H₄³⁺ as an irregular planar cluster: a lower bound from the local energy, built term by term

An electron moves around these fixed nuclei, with positions (x, y, z) in bohr:
  1: charge 1 at (3.6, 0.1, 0)
  2: charge 1 at (−0.5, 2.3, 0)
  3: charge 1 at (0.2, −2.1, 0)
  4: charge 1 at (−3.3, −0.4, 0)
E is the ground-state energy. In atomic units, without the constant repulsion between the nuclei, H = −∇²/2 + V, where V is the sum over the nuclei of −(charge)/(distance from the nucleus). Write Δ for ∇².
A variational calculation with many Gaussians gives E ≈ −1.3034 (computed). The task is to prove a lower bound without a basis set.

Terms that are alike share a coefficient, and are written as sums:
  Σ is over all the nuclei
  Σ_A is over nucleus 1
  Σ_B is over nucleus 2
  Σ_C is over nucleus 3
  Σ_D is over nucleus 4
  Σ_K is over the pair (2, 4), 3.9 apart
  Σ_L is over the pair (3, 4), 3.9 apart
  Σ_M is over the pair (1, 3), 4.0 apart
  Σ_N is over the pair (2, 3), 4.5 apart
  Σ_O is over the pair (1, 2), 4.7 apart
  Σ_T is over the triple (2, 3, 4)
  Σ_U is over the triple (1, 2, 3)
Inside a sum, a, b and d are the electron's distances from the first, second and third nucleus. So |∇a| = 1 and Δa = 2/a, and c = ∇a·∇b is the cosine of the angle between the directions to the two nuclei. Also r² = x² + y² + z².

The local energy of φ = exp(−S) is
  W = Hφ/φ = V + ΔS/2 − |∇S|²/2.
For any state ψ, integration by parts gives ⟨ψ|H − W|ψ⟩ = ∫|∇ψ − ψ∇φ/φ|²/2 ≥ 0, so E ≥ inf W (Barta's inequality). Here S must be finite inside the region. It may have cusps, but no kink across a surface, which would add a delta function to W. W is concave in the coefficients of S, so optimizing them is a convex problem with one constraint for each configuration, and only a few constraints are active. Adding a multiple of f to S changes W at the rate Δf/2 − ∇S·∇f. It can raise the best bound by at most its coefficient times the sum of these rates, weighted by the active constraints' Lagrange multipliers. Limits are for ε → 0⁺. Where W diverges, the constraint is that its leading coefficient is not negative, and the rates are those of that coefficient. The rates use the printed coefficients. Multipliers and optimized values are only computed. The multipliers add up to 1, apart from those where W diverges, and negligible ones are left out. “Proved” means that W ≥ the bound was verified for all configurations by interval arithmetic on boxes, with 1/r as a coordinate far away, and with each pole bounded through its coefficient. Proved bounds are rounded down, and the gaps and their percentages come from the bounds and E as printed.

Start with S = α Σ_A(a) + β Σ_B(a) + γ Σ_C(a) + δ Σ_D(a), a product of orbitals on all the nuclei. W's poles at the nuclei must not be negative, so α ≥ 1, β ≥ 1, γ ≥ 1 and δ ≥ 1. But far away all the ∇a are parallel, so |∇S|² tends to at least 16, and the best bound is only −8. S needs each cusp only near its own nucleus.

Each new term comes from a scan of simple ones, with additive constants sized from the variational calculation. Every candidate in turn is added, with all the coefficients roughly optimized, and one is picked by how close its bound comes to the computed E, with a penalty for a long formula. The other candidates shown are sampled afterwards, favouring those that gain, but leaving out any that beat it or nearly tie. Pairs of the candidates shown are tried too, though some may be skipped. A pair is kept only if it looks clearly better than those tried that include the term picked and have no tiny coefficient. The search also tries dropping a term that it added earlier. These tries are reported only when they are adopted.

Round 1. About 320 candidates are tried for a term ηf, including these:
  f = 1/Σ(1/(10 + a)), for which, with m for the sum, ∇m = Σ((−1/(10 + a)²)∇a), Δm = Σ(2/(10 + a)³ − 2/(a(10 + a)²)) and Δf = 2|∇m|²/m³ − Δm/m².
  f = ln(Σ(exp(−0.8a))), for which, with m for the sum, ∇m = Σ((−0.8 exp(−0.8a))∇a), Δm = Σ((0.64 − 1.6/a) exp(−0.8a)) and Δf = Δm/m − |∇m|²/m².
  f = Σ_L(1/(a + b)), Δf = Σ_L(−2/(a(a + b)²) − 2/(b(a + b)²) + 4(1 + c)/(a + b)³).
  f = Σ_K((a − b)²), Δf = Σ_K(12 − 4a/b − 4b/a − 4c).
  f = Σ_U(abd/(a + b + d)²).
  f = Σ_T(abd/(a + b + d)²).
With all the coefficients optimized again:
  f | best η | bound
  1/Σ(1/(10 + a)) | 18 | −1.45
  ln(Σ(exp(−0.8a))) | −1.3 | −1.37
  Σ_L(1/(a + b)) | −2.6 | −6.78
  Σ_K((a − b)²) | −0.083 | −4.33
  Σ_U(abd/(a + b + d)²) | 7.8 | −1.85
  Σ_T(abd/(a + b + d)²) | 8.0 | −1.91
Keep ln(Σ(exp(−0.8a))), so that S = α Σ_A(a) + β Σ_B(a) + γ Σ_C(a) + δ Σ_D(a) + η ln(Σ(exp(−0.8a))).
With η = −1.3, δ = 0.06, γ = 0.1, β = 0.08 and α = 0.04, E ≥ −1.37 is proved, which leaves a gap of 0.067 to the computed E.

Round 2. About 310 candidates are tried for a term ζf, including these:
  f = ln(2 Σ_A(exp(−a)) + Σ_B(exp(−a)) + Σ_C(exp(−a)) + Σ_D(exp(−a))).
  f = ln(Σ_A(exp(−0.5a)) + Σ_B(exp(−0.5a)) + 2 Σ_C(exp(−0.5a)) + Σ_D(exp(−0.5a))).
  f = y²/√(0.5 + r²), Δf = −7y²/((0.5 + r²)√(0.5 + r²)) + 3r²y²/((0.5 + r²)²√(0.5 + r²)) + 2/√(0.5 + r²).
  f = ln(Σ_A(exp(−0.8a)) + 2 Σ_B(exp(−0.8a)) + Σ_C(exp(−0.8a)) + Σ_D(exp(−0.8a))).
  f = Σ_K(1/(a² + b²)), Δf = Σ_K(−12/(a² + b²)² + 8a²/(a² + b²)³ + 8b²/(a² + b²)³ + 16abc/(a² + b²)³).
With all the coefficients optimized again:
  f | best ζ | bound
  ln(2 Σ_A(exp(−a)) + Σ_B(exp(−a)) + Σ_C(exp(−a)) + Σ_D(exp(−a))) | 0.50 | −1.353
  ln(Σ_A(exp(−0.5a)) + Σ_B(exp(−0.5a)) + 2 Σ_C(exp(−0.5a)) + Σ_D(exp(−0.5a))) | −1.6 | −1.348
  y²/√(0.5 + r²) | 0.013 | −1.366
  ln(Σ_A(exp(−0.8a)) + 2 Σ_B(exp(−0.8a)) + Σ_C(exp(−0.8a)) + Σ_D(exp(−0.8a))) | −0.23 | −1.367
  Σ_K(1/(a² + b²)) | 0.39 | −1.366
Keep ln(Σ_A(exp(−0.5a)) + Σ_B(exp(−0.5a)) + 2 Σ_C(exp(−0.5a)) + Σ_D(exp(−0.5a))), so that S = α Σ_A(a) + β Σ_B(a) + γ Σ_C(a) + δ Σ_D(a) + η ln(Σ(exp(−0.8a))) + ζ ln(Σ_A(exp(−0.5a)) + Σ_B(exp(−0.5a)) + 2 Σ_C(exp(−0.5a)) + Σ_D(exp(−0.5a))).
With ζ = −1.6, η = −0.62, δ = 0.02, γ = −0.07, β = 0.046 and α = 0.004, E ≥ −1.35 is proved, which leaves a gap of 0.047.
At the optimum, the active constraints are:
  (1) (0, −0.5, 1), 1.9 from nucleus 3: multiplier 0.54
  (2) (−0.37, 2.22, 0.81), 0.82 from nucleus 2: multiplier 0.2
  (3) (0.45, −2.76, 0), 0.71 from nucleus 3: multiplier 0.17
  (4) (−3.57, −0.78, 0), 0.47 from nucleus 4: multiplier 0.09

Round 3. About 300 candidates are tried for a term κf, including these:
  f = y²/√(0.5 + r²).
  f = ln(Σ(exp(−1.2a))), for which, with m for the sum, ∇m = Σ((−1.2 exp(−1.2a))∇a), Δm = Σ((1.44 − 2.4/a) exp(−1.2a)) and Δf = Δm/m − |∇m|²/m².
  f = Σ_N(ab/(a + b)), Δf = Σ_N(2a/(b(a + b)) + 2b/(a(a + b)) + 2c/(a + b) − 2a(2 + c)/(a + b)² − 2b(2 + c)/(a + b)² + 4ab(1 + c)/(a + b)³).
  f = 1/Σ(a), for which, with m for the sum, ∇m = Σ((1)∇a), Δm = Σ(2/a) and Δf = 2|∇m|²/m³ − Δm/m².
With all the coefficients optimized again:
  f | rates at (1), (2), (3), (4) | weighted sum | best κ | bound
  y²/√(0.5 + r²) | 0.73, −0.21, −1.5, −0.076 | 0.090 | no gain (meaning under about 1% of what is left to gain)
  ln(Σ(exp(−1.2a))) | 0.34, −0.21, −0.19, −1.1 | 0.010 | no gain
  Σ_N(ab/(a + b)) | −0.099, 0.025, 0.037, −0.32 | −0.071 | −0.15 | −1.341
  1/Σ(a) | −0.0037, 0.0020, 0.012, 0.0070 | 0.0011 | 1.4 | −1.347
Keep Σ_N(ab/(a + b)), so that S = α Σ_A(a) + β Σ_B(a) + γ Σ_C(a) + δ Σ_D(a) + η ln(Σ(exp(−0.8a))) + ζ ln(Σ_A(exp(−0.5a)) + Σ_B(exp(−0.5a)) + 2 Σ_C(exp(−0.5a)) + Σ_D(exp(−0.5a))) + κ Σ_N(ab/(a + b)).
With κ = −0.15, ζ = −1.7, η = −0.65, δ = −0.03, γ = −0.018, β = 0.093 and α = −0.04, E ≥ −1.344 is proved, which leaves a gap of 0.041.
At the optimum, the active constraints are:
  (1) (−0.1, −0.6, 1.5), 2.1 from nucleus 3: multiplier 0.51
  (2) (−0.7, −0.1, 1.3), 2.5 from nucleus 3: multiplier 0.15
  (3) (−3.33, −0.95, 0), 0.55 from nucleus 4: multiplier 0.13
  (4) (0.64, −2.58, 0), 0.65 from nucleus 3: multiplier 0.12
  (5) (−0.35, 2.08, 0.79), 0.83 from nucleus 2: multiplier 0.09
  (6) (ε − 0.5, 2.3, 0), on nucleus 2: εW → β − 0.729η − 0.343ζ + κ − 1 (to three digits), multiplier 0.09

Round 4. About 290 candidates are tried for a term νf, including these:
  f = Σ_O(ab/(a + b)), Δf = Σ_O(2a/(b(a + b)) + 2b/(a(a + b)) + 2c/(a + b) − 2a(2 + c)/(a + b)² − 2b(2 + c)/(a + b)² + 4ab(1 + c)/(a + b)³).
  f = 1/Σ(a).
  f = Σ_K((a − b)⁴), Δf = Σ_K(8(a − b)³/a − 8(a − b)³/b + 24(1 − c)(a − b)²).
  f = Σ_B(ln(5 + a²)), Δf = Σ_B(6/(5 + a²) − 4a²/(5 + a²)²).
  f = Σ_O((a − b)²), Δf = Σ_O(12 − 4a/b − 4b/a − 4c).
With all the coefficients optimized again:
  f | rates at (1), (2), (3), (4), (5), (6) | weighted sum | best ν | bound
  Σ_O(ab/(a + b)) | −0.018, 0.0024, −0.35, −0.16, 0.071, 1.0 | 0.023 | no gain
  1/Σ(a) | 0.0023, 0.000022, 0.0027, 0.0095, −0.00032, −0.0059 | 0.0021 | 3.7 | −1.336
  Σ_K((a − b)⁴) | 0.48, 0.39, −290, 1.0, 52, −240 | −54 | −0.000073 | −1.339
  Σ_B(ln(5 + a²)) | 0.026, 0.051, −0.30, −0.32, 0.22, 0 | −0.037 | −0.061 | −1.340
  Σ_O((a − b)²) | 1.4, 0.99, 2.7, −1.1, 1.5, −9.3 | 0.38 | no gain
Keep 1/Σ(a), so that S = α Σ_A(a) + β Σ_B(a) + γ Σ_C(a) + δ Σ_D(a) + η ln(Σ(exp(−0.8a))) + ζ ln(Σ_A(exp(−0.5a)) + Σ_B(exp(−0.5a)) + 2 Σ_C(exp(−0.5a)) + Σ_D(exp(−0.5a))) + κ Σ_N(ab/(a + b)) + ν/Σ(a).
With ν = 4, κ = −0.2, ζ = −1.9, η = −0.61, δ = −0.03, γ = −0.002, β = 0.129 and α = −0.04, E ≥ −1.338 is proved, which leaves a gap of 0.035.
At the optimum, the active constraints are:
  (1) (−1.1, 0, 0), 2.2 from nucleus 4: multiplier 0.31
  (2) (0.1, −0.8, 1.6), 2.1 from nucleus 3: multiplier 0.3
  (3) (1, −2.8, 0), 1.1 from nucleus 3: multiplier 0.19
  (4) (−3.5, −1.1, 0), 0.73 from nucleus 4: multiplier 0.17
  (5) (−0.42, 2.15, 0), 0.17 from nucleus 2: multiplier 0.03

Round 5. About 290 candidates are tried for a term τf, including these:
  f = ln(Σ_A(exp(−2a)) + 0.7 Σ_B(exp(−2a)) + Σ_C(exp(−2a)) + Σ_D(exp(−2a))).
  f = ln(1.5 Σ_A(exp(−a)) + Σ_B(exp(−a)) + Σ_C(exp(−a)) + Σ_D(exp(−a))).
  f = z²/(0.5 + r²)², Δf = 2/(0.5 + r²)² − 28z²/(0.5 + r²)³ + 24r²z²/(0.5 + r²)⁴.
  f = ln(Σ_A(exp(−2a)) + 1.5 Σ_B(exp(−2a)) + Σ_C(exp(−2a)) + Σ_D(exp(−2a))).
  f = Σ_M(1/(5 + ab)), Δf = Σ_M(−2a/(b(5 + ab)²) − 2b/(a(5 + ab)²) − 2c/(5 + ab)² + 2a²/(5 + ab)³ + 2b²/(5 + ab)³ + 4abc/(5 + ab)³).
With all the coefficients optimized again:
  f | rates at (1), (2), (3), (4), (5) | weighted sum | best τ | bound
  ln(Σ_A(exp(−2a)) + 0.7 Σ_B(exp(−2a)) + Σ_C(exp(−2a)) + Σ_D(exp(−2a))) | 1.0, 0.77, 0.48, −0.48, −10 | 0.25 | 0.012 | −1.334
  ln(1.5 Σ_A(exp(−a)) + Σ_B(exp(−a)) + Σ_C(exp(−a)) + Σ_D(exp(−a))) | 0.078, 0.43, 0.30, −0.17, −4.7 | 0.040 | 0.45 | −1.329
  z²/(0.5 + r²)² | 0.34, −0.062, 0.011, 0.0051, 0.036 | 0.091 | no gain
  ln(Σ_A(exp(−2a)) + 1.5 Σ_B(exp(−2a)) + Σ_C(exp(−2a)) + Σ_D(exp(−2a))) | 1.0, 0.89, 0.48, −0.48, −10 | 0.29 | 0.0092 | −1.335
  Σ_M(1/(5 + ab)) | −0.00021, 0.015, 0.031, 0.0047, −0.011 | 0.011 | 0.14 | −1.335
Keep ln(1.5 Σ_A(exp(−a)) + Σ_B(exp(−a)) + Σ_C(exp(−a)) + Σ_D(exp(−a))), so that S = α Σ_A(a) + β Σ_B(a) + γ Σ_C(a) + δ Σ_D(a) + η ln(Σ(exp(−0.8a))) + ζ ln(Σ_A(exp(−0.5a)) + Σ_B(exp(−0.5a)) + 2 Σ_C(exp(−0.5a)) + Σ_D(exp(−0.5a))) + κ Σ_N(ab/(a + b)) + ν/Σ(a) + τ ln(1.5 Σ_A(exp(−a)) + Σ_B(exp(−a)) + Σ_C(exp(−a)) + Σ_D(exp(−a))).
With τ = 0.5, ν = 7, κ = −0.22, ζ = −1.1, η = −1.63, δ = −0.05, γ = 0.105, β = 0.174 and α = −0.043, E ≥ −1.33 is proved, which leaves a gap of 0.027.

In all, S = −0.043 Σ_A(a) + 0.174 Σ_B(a) + 0.105 Σ_C(a) − 0.05 Σ_D(a) − 1.63 ln(Σ(exp(−0.8a))) − 1.1 ln(Σ_A(exp(−0.5a)) + Σ_B(exp(−0.5a)) + 2 Σ_C(exp(−0.5a)) + Σ_D(exp(−0.5a))) − 0.22 Σ_N(ab/(a + b)) + 7/Σ(a) + 0.5 ln(1.5 Σ_A(exp(−a)) + Σ_B(exp(−a)) + Σ_C(exp(−a)) + Σ_D(exp(−a)))
gives E ≥ −1.33. The gap is 2.0% of the binding energy, −E.